Ground-space overlaps and the gap of a qubit chain with a matrix-product ground state

On an infinite chain with the states |0⟩, |1⟩, Ω has amplitudes ⋯A(s₁)A(s₂)⋯, where
A(0) = [[3,3], [1,−1]]
A(1) = [[0,1], [2,2]]
In H = Σhᵢ, each h projects 3 adjacent sites on the kernel of their density matrix in Ω. Bound the bulk gap Δ.

All bounds are rounded outwards (lower ones down, upper ones up). Percentages come from the printed bounds.

The entries of A(s₁)A(s₂)A(s₃) give the 3-site states that occur in Ω:
(1,1): 42|000⟩ + 12|001⟩ + 27|010⟩ + 18|011⟩ + 2|100⟩ − 2|101⟩ + 8|110⟩ + 4|111⟩
(1,2): 30|000⟩ + 24|001⟩ + 9|010⟩ + 24|011⟩ + 4|100⟩ − |101⟩ + 4|110⟩ + 6|111⟩
(2,1): 10|000⟩ + 8|001⟩ − 7|010⟩ − 2|011⟩ + 28|100⟩ + 8|101⟩ + 18|110⟩ + 12|111⟩
(2,2): 2|000⟩ + 10|001⟩ − 5|010⟩ − 4|011⟩ + 20|100⟩ + 16|101⟩ + 6|110⟩ + 16|111⟩
They span 4 of 8 dimensions. Products of length 2 span all 2×2 matrices and 3 sites have exactly 4 zero-energy states. So on any longer stretch those differ only by their end indices, and Ω is the infinite chain's only one.

Lower bounds. Let εₘ be the least nonzero level of m consecutive terms with open ends. Terms more than 2 apart commute, so their products are ≥ 0, and ‖h‖ ≤ 1. Squaring the block and adding its translates, as Knabe did, then gives Δ ≥ (mεₘ − 2²)/(m − 2), which no length below makes positive. A semidefinite program also finds a γ for which H² − γH splits into positive m-term pieces and positive distant products, so Δ ≥ γ.
m | largest matrix | εₘ ≥ | unknowns in the program | γ | seconds
3 | 32 | 0.3682 | 78 | 0.1675 | 0.03
4 | 64 | 0.2996 | 406 | 0.1683 | 0.1
5 | 128 | 0.2603 | 1830 | 0.16928 | 3
6 | 256 | 0.2364 | – | not run | 0.04
7 | 512 | 0.2206 | – | not run | 0.2
8 | 1024 | 0.2098 | – | not run | 2

The transfer map E(X) = ΣA(s)XA(s)ᵀ is [[9,9,9,10], [3,−3,5,−1], [3,5,−3,−1], [5,3,3,5]] on X₁₁,X₁₂,X₂₁,X₂₂. From (x + 8)(x − 17)(x² + x − 8) = 0 its top eigenvalue is λ = 17, with left eigenvector L = [[31,23], [23,22]] and right R = [[6,1], [1,3]]. The next in modulus is −8, so the correlation length is 1.33.

Inner products of n-site ground states are entries of Eⁿ:
E²: [[185,129,129,122], [28,58,−6,23], [28,−6,58,23], [88,66,66,69]]
E³: [[3049,2289,2289,2202], [523,117,629,343], [523,629,117,343], [1533,1131,1131,1093]]
E⁴: [[52185,38625,38625,36922], [8660,8530,4434,6199], [8660,4434,8530,6199], [26048,19338,19338,18533]]
They fix δ = ‖G_XY G_YZ − G_XYZ‖, where G projects on the zero-energy states of adjacent stretches X, Y, Z. Following Fannes, Nachtergaele and Werner, cover the chain by blocks XY of m terms, s = |X| = |Z| sites apart. Each is at least εₘ(1 − G), and those projectors add up to an operator with gap at least 1 − 2δ. Averaging over the s placements gives Δ ≥ (s/m)εₘ(1 − 2δ):
3+2+3 sites: δ ≤ 0.55, no bound
3+3+3 sites: δ ≤ 0.285, Δ ≥ (3/4)·0.2996·0.43 ≥ 0.0966
4+3+4 sites: δ ≤ 0.287, Δ ≥ (4/5)·0.2603·0.426 ≥ 0.0887
4+4+4 sites: δ ≤ 0.14, Δ ≥ (4/6)·0.2364·0.72 ≥ 0.113
5+4+5 sites: δ ≤ 0.14, Δ ≥ (5/7)·0.2206·0.72 ≥ 0.113
5+5+5 sites: δ ≤ 0.0667, Δ ≥ (5/8)·0.2098·0.8666 ≥ 0.113
Nachtergaele's martingale method instead sorts an excitation by the leftmost site Z at which it leaves the ground space. If YZ has n sites and m terms, X is infinite and δ√n < 1, then Δ ≥ εₘ(1 − δ√n)²/m:
∞+4+1 sites: δ ≤ 0.124, δ√5 ≤ 0.278, Δ ≥ 0.3682·0.722²/3 ≥ 0.0639
∞+5+1 sites: δ ≤ 0.0591, δ√6 ≤ 0.145, Δ ≥ 0.2996·0.855²/4 ≥ 0.0547
∞+6+1 sites: δ ≤ 0.0279, δ√7 ≤ 0.074, Δ ≥ 0.2603·0.926²/5 ≥ 0.0446
∞+7+1 sites: δ ≤ 0.0132, δ√8 ≤ 0.038, Δ ≥ 0.2364·0.962²/6 ≥ 0.0364
∞+8+1 sites: δ ≤ 0.0062, δ√9 ≤ 0.019, Δ ≥ 0.2206·0.981²/7 ≥ 0.0303
∞+9+1 sites: δ ≤ 0.00292, δ√10 ≤ 0.01, Δ ≥ 0.2098·0.99²/8 ≥ 0.0257

One site has density matrix [[3637,1976], [1976,1429]]/5066. A single mode Σₓe^(ikx)(Oₓ − ⟨O⟩)Ω is orthogonal to Ω, so Δ is at most its energy f/S, where f and S are the Fourier sums over all x of ⟨O₀†HOₓ⟩ and of the connected Cₓ = ⟨O₀†Oₓ⟩. Cₓ and S come from unrounded values. Leaving out each O that repeats a bound:
O | ⟨O⟩ | C₀, C₁, C₂ | f | k | S | Δ ≤
|0⟩⟨0| | 0.718 | 0.203, 0.0562, −0.00553 | 0.26282 + 0.28845 cos k + 0.049705 cos 2k | π | 0.074599 | 0.323
|0⟩⟨1| | 0.390 | 0.130, −0.0502, 0.0350 | 0.0887 + 0.0162 cos k − 0.00340 cos 2k | π | 0.365 | 0.190
|1⟩⟨0| | 0.390 | 0.566, −0.0502, 0.0350 | 0.5863 + 0.3904 cos k − 0.02373 cos 2k | π | 0.8013 | 0.215
Optimizing a plane wave of one tensor that replaces the A's on 1, 2, 3, 4, 5, 6 sites (4, 8, 16, 32, 64, 128 parameters, 0.1 s) gives Δ ≤ 0.16969, 0.16961, 0.16958, 0.16957, 0.16957, 0.16957 at k = π.

So 0.16928 ≤ Δ ≤ 0.16957, a width of 0.17% of the upper bound. Overlapping blocks reach 67% of the upper bound, and the martingale method 38%.